Two-sided bounds on the ionization energies of HCAs

HCAs is linear, in the order H–C–As along z. It has C–H = 1.09 Å and C–As = 1.65 Å. Ĥ is the Coulomb Hamiltonian of 10 electrons (30 more are frozen) in 9 orbitals: 8σ² 9σ² 10σ² 4π⁴ of Hartree–Fock (RHF) in cc-pVDZ, and the span of their 4 most occupied MP2 natural virtuals. Its rounded integrals define a finite-basis problem, not the continuum one. Energies are in eV, with totals counted from E(RHF) = −2272.545 Eh. The Fock levels are 8σ −25.57 (51% on C), 9σ −19.52 (45% on C), 10σ −12.96 (75% on As), 4π −9.75 (51% on As), 5π 4.05 (52% on C), 11σ 12.20 (46% on As) and 12σ 16.17 (45% on C). Percentages are uncertified weights of orbitals on atoms and, below, of vectors in excitations i → a of the RHF determinant (only the largest are listed).

ψ is the lowest of 1436 ¹A₁ states (in C₂v). Bound the vertical ionization energies I₁ ≤ I₂ ≤ …, counted within each symmetry, to ²B₂ and ²A₁ states of HCAs⁺ in the same orbitals, with trial spaces of up to n + 1 holes and n particles (1h, 2h1p, …) and sharp floors under higher levels. Bounds are rounded outwards. Widths are taken from the printed bounds; other table entries, intermediate steps and diagnostics use unrounded values.

As exceptions, the intervals for I + ε and comparisons between bounds come from the printed numbers. In the tables, the Ritz value θ₁ is an upper bound, and so is rounded up.

A converged Temple bound fixes ψ's energy at −3.5462. Counted from there, Ritz values θ_j are upper bounds on I_j. Let W be the Gram matrix of their residuals, with W₁₁ = σ₁². Let β_m be level m + 1, rounded down after an untimed diagonalization and proved by a Cholesky factorization, so that I_(m+1) ≥ β_m. If θ_m < β_m, the eigenvalues of the m×m matrix θ_j δ_jk − W_jk/√((β_m − θ_j)(β_m − θ_k)) are lower bounds on I₁ to I_m (Lehmann; Temple for m = 1).

²B₂ has 2200 states, beginning with 89% 4π hole, 93% 4π² → 5π, 95% 4π² → 5π and 92% 4π² → 5π, and β₁ = 14.71, β₂ = 15.76 and β₃ = 16.56. The bare 4π hole has θ = 9.747 + 3.546, and 16% of its variance is from 2h1p terms; its largest part is 18% 4π³ → 5π². At 4h3p, θ₁ = 10.122, θ₂ = 14.791, W₁₁ = 8.765, W₂₂ = 4.611 and |W₁₂| = 0.1465. Temple gives I₁ ≥ 10.122 − 8.765/(14.71 − 10.122) ≈ 8.21. For m = 2 the diagonal is 10.122 − 8.765/5.638 = 8.57 and 14.791 − 4.611/0.969 = 10.03, and the coupling 0.1465/√(5.638×0.969) = 0.0627, so I₁ ≥ 8.56 and I₂ ≥ 10.03.
space | size | ms | θ₁ | σ₁ | I₁ ≥ (m = 1) | I₁ ≥ (m = 2) | I₁ ≥ (m = 3) | I₂ without β₁
1h | 1 | 6 | 13.30 | 10.9 | −70.67 | – | – | –
2h1p | 26 | 18 | 12.51 | 9.62 | −29.57 | – | – | ≤ 16.57
3h2p | 200 | 19 | 10.27 | 4.09 | 6.49 | – | – | ≤ 15.94
4h3p | 725 | 63 | 10.13 | 2.96 | 8.21 | 8.56 | 8.75 | [11.09, 14.80]
5h4p | 1475 | 1100 | 10.00 | 0.952 | 9.79 | 9.82 | 9.85 | [13.85, 14.74]
6h5p | 2000 | 2000 | 9.983 | 0.444 | 9.940 | 9.948 | 9.952 | [14.682, 14.719]
At 5h4p, m = 3 is 1.4 times as tight as Temple.

²A₁ has 2308 states, beginning with 85% 10σ hole, 58% 10σ 4π → 5π, 49% 9σ hole and 90% 10σ 4π → 5π, and β₁ = 16.51, β₂ = 18.13 and β₃ = 18.36. The bare 10σ hole has θ = 12.962 + 3.546, and 23% of its variance is from 2h1p terms; its largest part is 30% 10σ 4π² → 5π². At 3h2p, Temple gives I₁ ≥ 12.833 − 5.071²/(16.51 − 12.833) ≈ 5.83.
space | size | ms | θ₁ | σ₁ | I₁ ≥ (m = 1) | I₁ ≥ (m = 2) | I₁ ≥ (m = 3) | I₃ without β₂
1h | 3 | 19 | 16.51 | 12.0 | – | – | – | ≤ 29.13
2h1p | 37 | 21 | 15.28 | 9.93 | −64.59 | – | – | ≤ 20.61
3h2p | 229 | 24 | 12.84 | 5.07 | 5.83 | −118 | – | ≤ 19.31
4h3p | 767 | 97 | 12.58 | 3.63 | 9.23 | 9.56 | −73.37 | [11.49, 18.28]
5h4p | 1541 | 860 | 12.37 | 1.43 | 11.87 | 12.00 | −1.83 | [14.60, 18.19]
6h5p | 2079 | 2500 | 12.347 | 0.756 | 12.209 | 12.247 | 12.249 | [17.31, 18.14]
At 6h5p, m = 3 is 1.4 times as tight as Temple. At 5h4p, m = 3 is 28 times looser than Temple.

The best bounds, including those from β, compare with Koopmans' theorem (ε is the Fock level, as rounded) as follows, for the distinct tabulated levels enclosed to within 2 eV:
state | largest part | I | width/I | Koopmans' −ε | I + ε
1 ²B₂ | 89% 4π hole | [9.952, 9.983] | 0.31% | 9.75 | [0.202, 0.233]
1 ²A₁ | 85% 10σ hole | [12.249, 12.347] | 0.80% | 12.96 | [−0.711, −0.613]
2 ²B₂ | 93% 4π² → 5π | [14.71, 14.719] | 0.061% | – | –
3 ²A₁ | 49% 9σ hole | [18.13, 18.14] | 0.055% | – | –